Moment hierarchy for the spin-1/2 XXZ model in a field on a 1/2-depleted face-centred cubic lattice, J = (1, 0.6, 0.5), Δ = 1.5, h = 4

Spins 1/2 with Pauli matrices X, Y, Z sit on an infinite face-centred cubic lattice with 1/2 of its sites removed. Its 3D cell has four sites (A1, A2, B1, B2), and B1(0,0,1) is B1 shifted by (0,0,1) cells. Each cell's eleven bonds form three symmetry classes:
class 1, J₁ = 1: A1–B1, A1–B1(0,0,1), A1–B2, A1–B2(−1,0,0), A2–B1, A2–B1(1,0,0), A2–B2, A2–B2(0,0,−1) (making sheets)
class 2, J₂ = 0.6: B1–B2(−1,1,0) (making dimers)
class 3, J₃ = 0.5: A1–A2, A1–A2(−1,0,1) (making chains)
H = Σ J (XᵢXⱼ + YᵢYⱼ + Δ ZᵢZⱼ) − h Σ Zᵢ counts each bond once, with Δ = 1.5 and h = 4. Bound the ground-state energy per site, e.

Bounds and proved ranges are rounded outwards (lower ends down, upper ends up). Gaps and percentages come from the printed numbers.

Let t₁, t₂, t₃ be the means of ⟨XX + YY⟩ over each class, z₁, z₂, z₃ those of ⟨ZZ⟩ over each class and m(A), m(B) those of ⟨Z⟩ over each letter's sites. Then e = 2t₁ + 0.15 t₂ + 0.25 t₃ + 3z₁ + 0.225 z₂ + 0.375 z₃ − 2m(A) − 2m(B). Averaged over spin rotations about z, a bond has ⟨XX⟩ = ⟨YY⟩ = t/2. Squares give a first bound. Products are symmetrized, so that anticommuting strings cancel, and a string outside H is bounded by ±1.
Call A1 site 0 and B1, B2, B1(0,0,1), B2(−1,0,0), A2, A2(−1,0,1) sites 1 to 6, with T₁ = X₀X₁+X₀X₂+X₀X₃+X₀X₄+Y₀Y₁+Y₀Y₂+Y₀Y₃+Y₀Y₄, T₂ = X₀X₅+X₀X₆+Y₀Y₅+Y₀Y₆, T₃ = Z₀Z₁+Z₀Z₂+Z₀Z₃+Z₀Z₄, T₄ = Z₀Z₅+Z₀Z₆ and T₅ = Z₀. For V = −1.69 − 0.17 T₁ − 0.12 T₂ − 0.18 T₃ − 0.08 T₄ + T₅,
  0 ≤ V² = 2.8561 + 0.5746 T₁ + 0.4056 T₂ + 0.6084 T₃ + 0.2704 T₄ − 3.38 T₅ + 0.0289 T₁² + 0.0408 T₁T₂ + 0.0612 T₁T₃ + 0.0272 T₁T₄ − 0.34 T₁T₅ + 0.0144 T₂² + 0.0432 T₂T₃ + 0.0192 T₂T₄ − 0.24 T₂T₅ + 0.0324 T₃² + 0.0288 T₃T₄ − 0.36 T₃T₅ + 0.0064 T₄² − 0.16 T₄T₅ + T₅².
On average T₁ = 4t₁, T₂ = 2t₃, T₃ = 4z₁, T₄ = 2z₃, T₅ = m(A), T₁² ≤ 32 − 8z₁, T₁T₂ ≤ 8 + 4t₁, T₁T₃ = −4t₁, T₁T₄ = 0, T₁T₅ = 0, T₂² ≤ 8 − 4z₃, T₂T₃ = 0, T₂T₄ = −2t₃, T₂T₅ = 0, T₃² ≤ 16, T₃T₄ ≤ 4 + 4z₁, T₃T₅ = 4m(B), T₄² ≤ 4, T₄T₅ = 2m(A) and T₅² = 1, so 2.2168 t₁ + 0.7728 t₃ + 2.3176 z₁ + 0.4832 z₃ − 3.7 m(A) − 1.44 m(B) ≥ −5.8817.
Call B1 site 0 and A1, A2, A1(0,0,−1), A2(−1,0,0), B2(−1,1,0) sites 1 to 5, with T₁ = X₀X₁+X₀X₂+X₀X₃+X₀X₄+Y₀Y₁+Y₀Y₂+Y₀Y₃+Y₀Y₄, T₂ = X₀X₅+Y₀Y₅, T₃ = Z₀Z₁+Z₀Z₂+Z₀Z₃+Z₀Z₄, T₄ = Z₀Z₅ and T₅ = Z₀. For V = −2.2 − 0.28 T₁ − 0.06 T₂ − 0.42 T₃ − 0.13 T₄ + T₅,
  0 ≤ V² = 4.84 + 1.232 T₁ + 0.264 T₂ + 1.848 T₃ + 0.572 T₄ − 4.4 T₅ + 0.0784 T₁² + 0.0336 T₁T₂ + 0.2352 T₁T₃ + 0.0728 T₁T₄ − 0.56 T₁T₅ + 0.0036 T₂² + 0.0504 T₂T₃ + 0.0156 T₂T₄ − 0.12 T₂T₅ + 0.1764 T₃² + 0.1092 T₃T₄ − 0.84 T₃T₅ + 0.0169 T₄² − 0.26 T₄T₅ + T₅².
On average T₁ = 4t₁, T₂ = t₂, T₃ = 4z₁, T₄ = z₂, T₅ = m(B), T₁² ≤ 24 + 4t₃ − 8z₁, T₁T₂ ≤ 8, T₁T₃ = −4t₁, T₁T₄ = 0, T₁T₅ = 0, T₂² = 2 − 2z₂, T₂T₃ = 0, T₂T₄ = −t₂, T₂T₅ = 0, T₃² ≤ 12 + 4z₃, T₃T₄ ≤ 4, T₃T₅ = 4m(A), T₄² = 1, T₄T₅ = m(B) and T₅² = 1, so 3.9872 t₁ + 0.2484 t₂ + 0.3136 t₃ + 6.7648 z₁ + 0.5648 z₂ + 0.7056 z₃ − 3.36 m(A) − 4.66 m(B) ≥ −10.5681.
Multiplying by 0.2001 and 0.3749 and adding gives e ≥ −5.13891 + R, with the remainder R = 0.06162 t₁ + 0.05688 t₂ − 0.02221 t₃ + 0.00013 z₁ + 0.01326 z₂ + 0.01379 z₃ + 0.00004 m(A) + 0.03518 m(B) (rounded away from zero). Since t₁ ≥ −2, t₂ ≥ −2, t₃ ≤ 2, z₁ ≥ −1, z₂ ≥ −1, z₃ ≥ −1, m(A) ≥ −1 and m(B) ≥ −1, R ≥ −0.34382. So e ≥ −5.4828.

Any state bounds e from above. These repeat a unit along the given cell vectors, perhaps with commuting or disjoint gates on top, so that interval arithmetic can evaluate them on the infinite lattice.
optimized unit | repeated by | e ≤
eight unentangled spins | (1,0,0) (1,−2,−1) (0,0,1) | −2.8625 + 10⁻⁶
eight spins with 22 commuting gates exp(−iθSᶻSᶻ), one a bond, in local axes | (1,0,0) (1,−2,−1) (0,0,1) | −3.2882
one 16-site cluster | (1,0,1) (1,0,−1) (1,−2,−1) | −3.1411
one 8-site cluster joined by two 4-site gates | (1,0,0) (1,−2,−1) (0,0,1) | −3.3619

The matrix ⟨P†Q⟩ over any list of operators is positive semidefinite in every state. A ground state averaged over symmetries keeps its energy, so entries can be equated under translations and 8 point operations, and many vanish or coincide by spin symmetries and time reversal. Optimizing over the remaining entries, or moments, is a semidefinite program, whose dual certificate is verified in interval arithmetic. Lists are centred on A1 and B1, with 1 included, and reach is the sum of an operator's sites' distances from the centre, in bonds. For example, with A1, B1, A2, B2 as sites 0 to 3, the matrix's real part includes
P \ Q | X₀ | X₁ | X₂ | iZ₀Y₂ | iZ₀Y₃
X₀ | 1 | (1/2)t₁ | (1/2)t₃ | (1/2)t₃ | (1/2)t₁
X₁ | (1/2)t₁ | 1 | (1/2)t₁ | 0 | 0
X₂ | (1/2)t₃ | (1/2)t₁ | 1 | −z₃ | 0
iZ₀Y₂ | (1/2)t₃ | 0 | −z₃ | 1 | (1/2)t₁
iZ₀Y₃ | (1/2)t₁ | 0 | 0 | (1/2)t₁ | 1

rung | operators added (how many at each centre) | moments | e ≥ | relative gap to −3.3619 | seconds
1 | X, Y, Z to reach 1 (21+18); H's own bond strings to reach 1 (18+15) | 45 | −4.2069 | 25% | <0.1
2 | H's own bond strings to reach 2 (30+21) | 96 | −4.1937 | 25% | <0.1
3 | other Pauli strings on bonds to reach 1 (36+30) | 104 | −4.0108 | 19% | <0.1
4 | products of spins two steps apart to reach 2 (243+216) | 1392 | −3.7298 | 11% | 2
5 | X, Y, Z to reach 2 (69+66); other Pauli strings on bonds to reach 3 (168+162); three-spin products to reach 2 (405+270) | 3979 | −3.5846 | 6.6% | 32
Three-spin products live on connected triples.

Starting from rung 4's −3.7298, each group of operators is either dropped or extended by one shell, and the extensions' gains were used to choose rung 5:
operators | e ≥ if dropped | next reach (how many) | moments | e ≥ if extended
X, Y, Z | −3.8214 | 2 (69+66) | 1478 | −3.7096
H's own bond strings | −3.7580 | 3 (84+81) | 2199 | −3.7179
other Pauli strings on bonds | −3.8002 | 2 (60+42) | 1458 | −3.7180
products of spins two steps apart | −4.0108 | not run | – | –
three-spin products | absent | 2 (405+270) | 1741 | −3.6355
Dropping products of spins two steps apart costs most, 0.281 or 76% of that rung's gap. Of the extensions that were run, that of three-spin products gains most, 0.0943 or 26% of that rung's gap.

Rung 5 raises the −5.4828 worked out above to −3.5846, with a separate certificate that isn't printed. So −3.5846 ≤ e ≤ −3.3619, which is 0.4994 to 0.7221 below the unentangled state's −2.8625. Diagonalizing 16 sites with periods (1,0,1) (1,−1,−2) (0,1,−1) gives an uncertified −3.4249. Minimizing and maximizing a mean under rung 4 and e ≤ −3.3619 bounds it too.
symmetry-averaged mean | rung 5, uncertified | best trial state | proved range
t₁ | −0.799 | −0.899 | −1.101 to −0.257
t₂ | −0.628 | −0.701 | −1.454 to 1.011
t₃ | 0.383 | 0.603 | not run
z₁ | −0.369 | −0.211 | not run
z₂ | −0.389 | −0.068 | not run
z₃ | 0.201 | 0.208 | not run
m(A) | 0.359 | 0.401 | not run
m(B) | 0.075 | 0.118 | −0.539 to 0.653
XX on A1–A2(−1,0,0) (2 steps) | 0.235 | not run | −0.270 to 0.581
XX on A1–A1(1,0,0) (2 steps) | 0.205 | not run | −0.266 to 0.504
XX on A1–A2(0,−1,0) (3 steps) | −0.190 | not run | −0.850 to 0.801
XX on A1–A1(0,1,0) (3 steps) | −0.199 | not run | not run
XX on A1–B2(0,−1,0) (4 steps) | 0.259 | not run | not run

At other values of h, rung 4 and a state with commuting gates, its repeating unit and angles chosen afresh for each row, give these bounds, beside some of the rung's uncertified means:
h | e ≥ | e ≤ | relative gap | m(A) | m(B) | XX on A1–A2(−1,0,0)
1 | −3.4376 | −3.2736 | 5.0% | 0.04 | 0.001 | 0.11
2 | −3.4735 | −3.2736 | 6.1% | 0.12 | −0.004 | 0.14
3 | −3.5631 | −3.2736 | 8.8% | 0.25 | 0.01 | 0.18
5 | −3.9752 | −3.5666 | 11% | 0.39 | 0.18 | 0.23
6 | −4.2987 | −3.9552 | 8.7% | 0.45 | 0.28 | 0.25
8 | −5.2106 | −5.0072 | 4.1% | 0.60 | 0.51 | 0.27